Five spin-½ electrons on Haldane's sphere at 2l = 5 with V₀ and V₁ repulsion, total spin 1/2

N = 5 spin-½ electrons share the 6 orbitals of one Landau level on a sphere, a finite shell with l = 5/2. That is one flux quantum above the value 2l = N − 1 of the ferromagnetic ν = 1 state. With n_m the number of pairs of angular momentum 2l − m (spin triplets for odd m, singlets otherwise), and Haldane's pseudopotentials V_m as coefficients,
H = n₀ + 0.5 n₁.
Bound the lowest energy E with total spin S = 1/2.

After allowing for any numerical error, bounds are rounded outwards (lower ones down, upper ones up), and the certificate's constant down. Gaps come from the printed numbers.

The 6 numbers n_m ≥ 0 sum to 10, of which S(S + 1)/2 + 3N(N − 2)/8 = 6 are triplets. Spread evenly over the pair states they give 3.895, the mean energy of all 210 states with S = S_z = 1/2. The best S = 1/2 vector in 36 occupation states (10 ms) gives E ≤ 2.273. Gaps to the upper bound are given as shares of the 1.622 gained below that mean.

Minimizing ⟨H⟩ over mean n_m, under conditions that every state obeys, bounds E from below. The rank-k density multipole has the square G_k = 5 + 2 Σ R_k(m) n_m ≥ 0, where the 6j symbol in R_k(m) = 6(−1)^m{5/2 5/2 5−m; 5/2 5/2 k} makes it a polynomial in x = (5 − m)(6 − m)/17.5 − 1: R₁ = x, R₂ = (105 x² + 6 x − 35)/64. The spin density gives G′_k = 15 + 2 (Σ_triplet − 3 Σ_singlet) R_k n_m ≥ 0.
With G₁ alone, the minimum 1.687 has n₁ = 3.375, n₂ = 4 and n₃ = 2.625, where R₁ ≈ 0.143, −0.314, −0.657 and G₁ = 0.
With G₁ and G₂ alone, the minimum 1.822 has n₀ ≈ 0.377, n₁ ≈ 2.89, n₂ ≈ 3.62 and n₃ ≈ 3.11, where R₂ ≈ 0.357, −0.500, −0.414, 0.100 and G₁ = G₂ = 0.
Each row gives the bound, and the multipole that its minimum violates most (relative to its constant term), both from unrounded n_m.
conditions | E ≥ | gap | worst multipole | time
G_k, k ≤ 1 | 1.687 | 36% | G₂ = −1.2 | <1 ms
G_k, k ≤ 2 | 1.822 | 28% | all ≥ 0 | <1 ms
all G_k, G′_k | 1.822 | 28% | all ≥ 0 | <1 ms

A rounded certificate for the full linear program subtracts
0.399 G₁ + 0.116 G₂ + 0.155 (triplets − 6)
from H, leaving the constant −1.64500 and pair energies ≥ 0.34620. So E ≥ 10·0.34620 − 1.64500 ≥ 1.817. The best trial state's excess of 0.456 over that sits, by unrounded values, in n₄ (51%), G₂ (35%), G₁ (8%) and n₅ (5%), with the other 1% in smaller terms. The unrounded certificate, which isn't printed, proves the stronger 1.822.

For cubic O, O†O + OO† has no three-body part, so it constrains the n_m too. Its positivity for O = a†a†a† (T1: 10 blocks up to 2×2, 10 ms) gives 2.032 (gap 15%). Adding O = a†a†a (T2: 15 blocks up to 6×6, 30 ms) gives 2.099 (gap 11%). In all, 2.099 ≤ E ≤ 2.273, with the lower bound from the run with T2, whose own certificate isn't printed.

The mean n_m at each optimum, and the structure factor from all the unrounded n_m (uncertified):
m | x | spread evenly | linear program | + T1, T2 | best trial
0 | 0.71 | 2.10 | 0.38 | 0.66 | 0.23
1 | 0.14 | 3.60 | 2.89 | 2.88 | 4.08
2 | −0.31 | 1.33 | 3.62 | 3.03 | 2.64
3 | −0.66 | 2.00 | 3.11 | 2.81 | 1.58
4 | −0.89 | 0.57 | 0 | 0.30 | 1.12
5 | −1.00 | 0.40 | 0 | 0.31 | 0.34
G_k/5 for k = 1, …, 5, linear program: 0, 0, 1.56, 0.84, 0.70.
+ T1, T2: 0.00, 0.33, 1.27, 0.91, 0.68.
Best trial: 0.02, 0.28, 0.65, 0.97, 1.05.

The same conditions, spin by spin:
S | E ≥ | E ≤
1/2 | 2.099 | 2.273
3/2 | 2.240 | 2.477
5/2 | 2.674 | 3.001
The ground state must have S = 1/2 or 3/2. A Zeeman term −B S_z forces S = 5/2 when B > 0.761, and can't when 0 ≤ B < 0.200.